A band-filling lower bound for the Hubbard model on the square-octagon lattice at n = 3/8

Spin-½ electrons move on an infinite two-dimensional lattice with sites A, B, C and D in each cell. Each cell's bonds, with the far end's cell offset in brackets, are of two types:
  α (in squares): A–B, A–D, B–C, C–D, with t = 1
  β (between squares): A–C(1,0), B–D(0,1), with t = 0.5
Each site has three bonds.

  H = −Σ_bonds t T_ij + Σ_sites U d_i,

with T_ij = Σ_σ (c†_iσ c_jσ + h.c.), n_i = n_i↑ + n_i↓ and d_i = n_i↑ n_i↓. Here U = 6. There are n = 3/8 electrons per site, or 3/2 per cell, and e is the ground-state energy per site. How well does Pauli's principle for the Hubbard operators bound e?

Bounds are rounded outwards (lower ones down, upper ones up). Gaps and percentages come from the printed numbers.

All sites are equivalent, so a ground state averaged over lattice symmetries and spin rotations has ⟨n_iσ⟩ = 3/16. Split c_σ into ξ_σ = c_σ(1 − n_−σ) and η_σ = c_σ n_−σ. Their mean anticommutators are 13/16 and 3/16, with no cross term. On a site Σ_σ η†η = 2d and ξ†η = 0, so for any μ and λ, H − μN is a quadratic form in (ξ, η). Each level ε of the hopping matrix gives it the block [[ε − μ, ε − λ], [ε − λ, ε − μ + 3]]. Since 0 ≤ A†A ≤ {A, A†} for any sum A of these operators, the matching block of occupations lies between 0 and diag(13/16, 3/16). Its least energy f is the sum of the negative eigenvalues of that diagonal matrix times the form's block. They solve E² − τE + D = 0, with τ the product's trace and D its determinant. With both spins,
  e ≥ 0.375μ + 2 avg f(ε),
where avg is the mean over the levels.

At wave vector k the levels solve ε⁴ − 4.5ε² + (2 cos k₁ + 2 cos k₂)ε + 0.0625 − 0.5 cos(k₁ + k₂) − 0.5 cos(k₁ − k₂) = 0. Let w sum the products of t over the walks of j steps from A to each site. By j:
    1: 1 on B, D; 0.5 on C(1,0). Σw² = 2.25.
    2: 2.25 on A; 2 on C; 0.5 on B(0,−1), D(0,1), B(1,0), D(1,0). Σw² = 10.0625.
    3: 4.5 on B, D; 2.125 on C(1,0); 1 on A(−1,0), A(1,0); 0.5 on A(0,−1), C(0,−1), A(0,1), C(0,1); 0.25 on B(1,−1), D(1,1). Σw² = 48.140625.
    4: 10.0625 on A; 9.5 on C; 3.25 on B(0,−1), D(0,1), B(1,0), D(1,0); 1 on B(−1,0), D(−1,0), D(0,−1), B(0,1); 0.5 on C(1,−1), C(1,1), C(2,0); 0.25 on A(−1,−1), A(−1,1), A(1,−1), A(1,1). Σw² = 61121/256.
The moment M_j = avg ε^j is (−1)^j w at the start, and M_2j = Σw². So M_2 = 2.25, M_4 = 10.0625, M_6 = 48.140625 and M_8 = 61121/256, and odd ones vanish.

A site's |t| add up to 2.5, so x = ε/2.5 lies in [−1, 1], and any polynomial p(x) ≤ f there gives a bound. It suffices that p ≤ 0, p ≤ τ and p² − τp + D ≥ 0, which exact root isolation confirms. The mean of x^j is M_j/2.5^j, shown rounded where it is long.
  μ = −2.5, λ = −2.5: τ = ε + 3.0625, D = (117/256)ε + 585/512, p = −0.001, and −0.9375 + 2(−0.001) gives e ≥ −0.9395.
  μ = −1.5, λ = −2.2: τ = ε + 2.0625, D = 0.24375ε + 7449/25600, p = −0.289x⁴ + 0.442x³ − 0.143x² − 0.02x − 0.002, and −0.5625 + 2(−0.002 − 0.143 × 0.36 − 0.289 × 0.2576) gives e ≥ −0.8184.
  μ = −1.7, λ = −2.2: τ = ε + 2.2625, D = (39/128)ε + 2457/5120, p = −0.119x⁶ + 0.299x⁵ − 0.251x⁴ + 0.07x³ + 0.004x² − 0.003x − 0.002, and −0.6375 + 2(−0.002 + 0.004 × 0.36 − 0.251 × 0.2576 − 0.119 × 0.19718) gives e ≥ −0.8149.
For the last, with each entry rounded from its exact value:
ε | τ | D | roots | f | p
−2.5 | −0.238 | −0.282 | −0.663, 0.425 | −0.663 | −0.734
−1.875 | 0.388 | −0.091 | −0.165, 0.553 | −0.165 | −0.199
−1.25 | 1.013 | 0.099 | 0.110, 0.903 | 0 | −0.035
−0.625 | 1.638 | 0.289 | 0.202, 1.436 | 0 | −0.003
0 | 2.263 | 0.480 | 0.237, 2.026 | 0 | −0.002
0.625 | 2.888 | 0.670 | 0.255, 2.633 | 0 | −0.002
1.25 | 3.513 | 0.861 | 0.265, 3.247 | 0 | −0.002
1.875 | 4.138 | 1.051 | 0.272, 3.866 | 0 | −0.002
2.5 | 4.763 | 1.242 | 0.277, 4.486 | 0 | −0.002

Upper bounds come from trial states. Uncorrelated sites, filled at random so as to minimize just the on-site terms, have energy 0. A Hartree–Fock state in a doubled cell (local spins up to 0.16, a net spin of 0.06 per site, densities that differ by up to 0.17 on equivalent sites) gives e ≤ −0.6242. Separate strips holding 11/12 of the bonds, in matrix-product states of bond dimension 120, give e ≤ −0.7082. A gap is the distance from a lower bound to −0.7082, relative to the energy 0.7082 gained over the uncorrelated sites.

Higher degrees use longer walks:
highest degree allowed | μ | λ | lower bound | gap | seconds
2 | −2.5 | −2.5 | −0.9395 | 33% | 0.2
4 | −1.5 | −2.2 | −0.8184 | 16% | 0.1
6 | −1.7 | −2.2 | −0.8149 | 15% | 0.2
8 | −1.6 | −2.13 | −0.8048 | 14% | 0.2
12 | −1.68 | −2.11 | −0.8017 | 13% | 0.2
16 | −1.73 | −2.1 | −0.8000 | 13% | 0.3
24 | −1.72 | −2.09 | −0.7984 | 13% | 0.6

Bounding the two parts of H separately gives −0.8221 for the free band (at degree 24) and 0 for the on-site term, a gap of 16%. The table's last row closes 21% of that. With λ = μ, so that no multiple of ξ†η = 0 is added to H − μ Σ c†c, degree 24 gives −0.8079 in place of −0.7984.

Anderson's bound instead spreads one cell of H − μN over equivalent terms of an operator h on the sites A00 B00 C00 D00 D01 C10, numbered from 1, and takes its lowest level over all particle numbers. Sites are named by position, so B10 is site B of cell (1,0). The best weights, at μ = −1.14, round to
  h = −1.6 T_12 − 1.89(T_14 + T_23)/2 − 0.51 T_34 − (T_16 + T_25)/2 + 15.19(d_1 + d_2)/2 + 7.08(d_3 + d_4)/2 + 1.73(d_5 + d_6)/2 + 3.33(n_1 + n_2)/2 + 1.2(n_3 + n_4)/2 + 0.03(n_5 + n_6)/2.
With 0, 1, 2, … electrons the lowest levels are about 0.00, −1.00, −1.502, −1.499, −1.30, −0.56, 0.25, 1.82, 4.24, 8.53, 13.00, 22.10, 33.12. The proved minimum gives e ≥ [−1.5020 − 1.14 × 1.5]/4 = −0.8030. A separate certificate, not shown, has less rounded coefficients, and its own minimum over all particle numbers gives −0.8029.
Below, n varies, and new upper bounds are from mean-field states.
n | separate parts | degree 24 | cluster | upper bound
1/4 | −0.5703 | −0.5645 | −0.5878 | −0.5217
3/8 | −0.8221 | −0.7984 | −0.8029 | −0.7082
1/2 | −1.0390 | −0.9025 | −0.8925 | −0.6994
3/4 | −1.1551 | −0.8942 | −0.7952 | −0.5533
1 | −1.2029 | −0.5538 | −0.4706 | −0.3527
The cluster beats the degree-24 bound at n = 1/2, 3/4 and 1.

Result: −0.7984 ≤ e ≤ −0.7082, a gap of 13%. The lower bound comes from band filling at degree 24, by a separate certificate that is not shown. The best mean-field energy found, −0.6242, is too high by 0.0840 to 0.1742.